Casimir bounds for spins 5/2 on a polyhedron of 2 triangles, 4 quadrilaterals and 2 hexagons

All 11 sites have spin s = 5/2. H = Σ J Sᵢ·Sⱼ over 17 bonds:
J = 2 on 3–11, 4–11, 9–11, 10–11
J = 1 on 1–2, 1–6, 1–8, 2–3, 2–5, 3–4, 4–5, 5–6, 6–7, 7–8, 7–10, 8–9, 9–10
Bound E₀, the lowest of its 3.6×10⁸ energies, by splitting H into solvable pieces.

Bounds, including those in the coupled state's steps, are rounded outwards (lower ones down, upper ones up). Gaps, the slack and its shares come from the printed numbers.

If H is a sum of pieces, E₀ is at least the sum of their lowest eigenvalues. S(A) sums the spins on the sites A, so S(A)² = Σ s(s+1) + 2Σ Sᵢ·Sⱼ. Two such spins of sizes a and b, coupled to c (written a ⊗ b → c), have S(A)·S(B) = [c(c+1) − a(a+1) − b(b+1)]/2. Images are under the 4 symmetries generated by (1 6)(2 5)(3 4)(7 8)(9 10) and (2 8)(3 9)(4 10)(5 7).

Minimizing each bond, E₀ ≥ −13×(5/2)×(5/2 + 1) − 4×2×(5/2)×(5/2 + 1) = −183.75. That would need S₁₁·S(3,4,9,10) = −4×8.75 = −35, below its minimum −27.5.

A star is a site with some of its neighbours. A linear program shares the couplings among stars:
  1.5 S₁₁·S(3,4,9,10) ≥ −1.5×(5/2)×(10 + 1) = −41.25
  0.5 S₁·S(2,6,8) ≥ −0.5×(5/2)×(15/2 + 1) = −10.625; likewise S₆·S(1,5,7)
  0.5 S₂·S(1,3,5) ≥ −0.5×(5/2)×(15/2 + 1) = −10.625; likewise S₅·S(2,4,6), S₇·S(6,8,10) and S₈·S(1,7,9)
  0.5 S₃·S(2,4,11) ≥ −0.5×(5/2)×(15/2 + 1) = −10.625; likewise S₄·S(3,5,11), S₉·S(8,10,11) and S₁₀·S(7,9,11)
Pairs in several pieces get their full J: 2×0.5 = 1 on 1–2, 1–6, 2–3, 2–5, 3–4; 1.5 + 0.5 = 2 on 3–11 (and pairs equivalent by symmetry). So E₀ ≥ −41.25 − 2×10.625 − 4×10.625 − 4×10.625 = −147.5. No weights do better: ⟨Sᵢ·Sⱼ⟩ = −7.5 on 1–2, 1–8, 2–5, 5–6, 6–7, 7–8; −6.25 on 1–6, 2–3, 4–5, 7–10, 8–9; −8.125 on 3–4, 9–10; −6.875 on 3–11, 4–11, 9–11, 10–11 obeys all such inequalities at this energy. But it makes S(3,4,11)² = 26.25 + 2×(−8.125 − 2×6.875) = −17.5, below its minimum 0.75.

Adding triangles:
  0.5 S₁₁·S(3,4,9,10) ≥ −0.5×(5/2)×(10 + 1) = −13.75
  0.5 S₁·S(2,6,8) ≥ −0.5×(5/2)×(15/2 + 1) = −10.625; likewise S₆·S(1,5,7)
  0.5 S₂·S(1,3,5) ≥ −0.5×(5/2)×(15/2 + 1) = −10.625; likewise S₅·S(2,4,6), S₇·S(6,8,10) and S₈·S(1,7,9)
  0.5 S₃·S(2,11) ≥ −0.5×(5/2)×(5 + 1) = −7.5; likewise S₄·S(5,11), S₉·S(8,11) and S₁₀·S(7,11)
  0.5 S(3,4,11)² ≥ 0.5×(1/2)×(3/2) = 0.375; likewise S(9,10,11)²
Pairs in several pieces get their full J: 2×0.5 = 1 on 1–2, 1–6, 2–3, 2–5; 1 + 2×0.5 = 2 on 3–11 (and pairs equivalent by symmetry). Subtract the squares' s(s+1) terms, 3×8.75 = 26.25. So E₀ ≥ −13.75 − 2×10.625 − 4×10.625 − 4×7.5 + 2×0.375 − 26.25 = −133. Bicliques such as S(1,5)·S(2,6) gain nothing.

S(A)², S(B)² and S(A)·S(B) commute, so mixed pieces are solvable too, bonded or not:
  −(16/55) S(3,4)·S(9,10,11) + (2/55) S(3,4)² + (56/165) S(9,10,11)² is least at 5 ⊗ 3/2 → 13/2: −(16/55)×(15/2) + (2/55)×30 + (56/165)×(15/4) = 2/11 [2 images]
  (266/165) S₁₁·S(3,4,9,10) + (16/55) S(3,4,9,10)² is least at 5/2 ⊗ 6 → 7/2: (266/165)×(−35/2) + (16/55)×42 = −2639/165
  (1/2) S₁·S(2,6,8) ≥ −(1/2)×(5/2)×(15/2 + 1) = −85/8; likewise S₆·S(1,5,7)
  (1/2) S₂·S(1,3,5) + (1/12) S(1,3,5)² is least at 5/2 ⊗ 15/2 → 5: (1/2)×(−85/4) + (1/12)×(255/4) = −85/16 [4 images]
  −(1/6) S₃·S(4,5) + (1/4) S(4,5)² is least at 5/2 ⊗ 0 → 5/2: −(1/6)×0 + (1/4)×0 = 0 [4 images]
  −(1/6) S₁·S₃ ≥ −(1/6)×(5/2)×(5/2) = −25/24; likewise S₁·S₉, S₄·S₆ and S₆·S₁₀
  −(1/6) S₁·S₅ ≥ −(1/6)×(5/2)×(5/2) = −25/24; likewise S₁·S₇, S₂·S₆ and S₆·S₈
Pairs in several pieces get their full J: 2×1/2 = 1 on 1–2, 1–6, 2–3, 2–5; 1/6 − 1/6 = 0 on 1–3, 1–5, 2–4; 112/165 + 32/55 + 4/55 − 2×1/6 = 1 on 3–4; 32/55 − 2×16/55 = 0 on 3–9, 3–10; 266/165 + 112/165 − 16/55 = 2 on 3–11 (and pairs equivalent by symmetry). Subtract the squares' s(s+1) terms, (349/55)×(35/4) = 2443/44. So E₀ ≥ 2×2/11 − 2639/165 − 2×85/8 − 4×85/16 − 4×25/24 − 4×25/24 − 2443/44 = −26837/220.

Any state's mean energy bounds E₀ from above. A collinear state with 2, 4, 6, 8, 10 down frustrates 3–11, 9–11 and gives −2×12.5 − 13×6.25 + 2×12.5 = −81.25. In a coupled state Sᵢ acts as gᵢS(A) (projection theorem), with g = 1 at first. Joining A to B adds the energy K times the product S(A)·S(B), where K = Σ J gᵢgⱼ over the bonds between them:
  Align S(1,3,5) to 15/2: g = 1/3.
  Align S(4,10) to 5: g = 1/2.
  S(1,3,5) with S₂, 15/2 ⊗ 5/2 → 5: product (30 − 63.75 − 8.75)/2 = −21.25, K = 3×1×(1/3) = 1, energy −21.25; g scales by (63.75 − 21.25)/30 = 17/12 and −5/12.
  S(1,2,3,5) with S₇, 5 ⊗ 5/2 → 15/2: product (63.75 − 30 − 8.75)/2 = 12.5, K = 0, energy 0; g scales by (30 + 12.5)/63.75 = 2/3 and 1/3.
  S(1,2,3,5,7) with S₆, 15/2 ⊗ 5/2 → 5: product (30 − 63.75 − 8.75)/2 = −21.25, K = 2×1×(17/54) + 1×(1/3) = 26/27, energy −1105/54; g scales by (63.75 − 21.25)/30 = 17/12 and −5/12.
  S(1,2,3,5,6,7) with S₉, 5 ⊗ 5/2 → 15/2: product (63.75 − 30 − 8.75)/2 = 12.5, K = 0, energy 0; g scales by (30 + 12.5)/63.75 = 2/3 and 1/3.
  S(1,2,3,5,6,7,9) with S₈, 15/2 ⊗ 5/2 → 5: product (30 − 63.75 − 8.75)/2 = −21.25, K = 1×(289/972) + 1×(17/54) + 1×(1/3) = 919/972, energy < −20.0913; g scales by (63.75 − 21.25)/30 = 17/12 and −5/12.
  S(1,2,3,5…9) with S(4,10), 5 ⊗ 5 → 5: product (30 − 30 − 30)/2 = −15, K = 2×1×(4913/11664)×(1/2) + 1×(289/648)×(1/2) + 1×(17/36)×(1/2) = 2567/2916, energy < −13.2047; g scales by 1/2 and 1/2.
  S(1…10) with S₁₁, 5 ⊗ 5/2 → 5/2: product (8.75 − 30 − 8.75)/2 = −15, K = 2×(4913/23328) + 2×2×(1/4) + 2×(17/72) > 1.893432, energy < −28.4014.
So E₀ ≤ −21.25 − 1105/54 − 20.0913 − 13.2047 − 28.4014 < −103.41, with S = 5/2.

method | certified E₀ | relative gap to −111.93
17 bonds | ≥ −183.75 | 64%
+ 51 stars | ≥ −147.50 | 32%
+ 2 triangles | ≥ −133.00 | 19%
+ 4 bicliques | ≥ −133.00 | 19%
21 pieces as above | ≥ −121.99 | 9.0%
best mixed pieces found on pairs, ≤ 6 connected sites, stars or bicliques (0.2 s) | ≥ −121.71 | 8.7%
SDP, ⟨O†O⟩ ≥ 0 for O linear in the spins (18 moments, <0.1 s) | ≥ −138.34 | 24%
SDP, O quadratic (436 moments, 0.5 s) | ≥ −113.25 | 1.2%
collinear | ≤ −81.25 | 27%
coupled | ≤ −103.41 | 7.6%
matrix-product state (80 multiplets kept, S = 5/2, 7 s) | ≤ −111.93 | 0

Uncertified ⟨Sᵢ·Sⱼ⟩, averaged over images, in the matrix-product state (coupled state in brackets): −6.83 (−6.79) on 1–2, −6.82 (−6.69) on 1–6, −6.26 (−5.17) on 2–3, −6.37 (−6.89) on 2–5, −1.19 (−3.35) on 3–4, −4.71 (−3.55) on 3–11. The last split's slack, −111.93 + 121.99 = 10.06, divides among its pieces by how far their means in that state (from unrounded correlations) exceed their minima:
piece | mean | minimum | share with images
−(16/55) S(3,4)·S(9,10,11) + (2/55) S(3,4)² + (56/165) S(9,10,11)² | 1.95 | 2/11 | 35%
−(1/6) S₃·S(4,5) + 0.25 S(4,5)² | 0.83 | 0 | 33%
−(1/6) S₁·S₃ | −0.80 | −25/24 | 10%
0.5 S₁·S(2,6,8) | −10.24 | −10.625 | 8%
0.5 S₂·S(1,3,5) + (1/12) S(1,3,5)² | −5.16 | −5.3125 | 6%
(266/165) S₁₁·S(3,4,9,10) + (16/55) S(3,4,9,10)² | −15.46 | −2639/165 | 5%
−(1/6) S₁·S₅ | −0.958 | −25/24 | 3%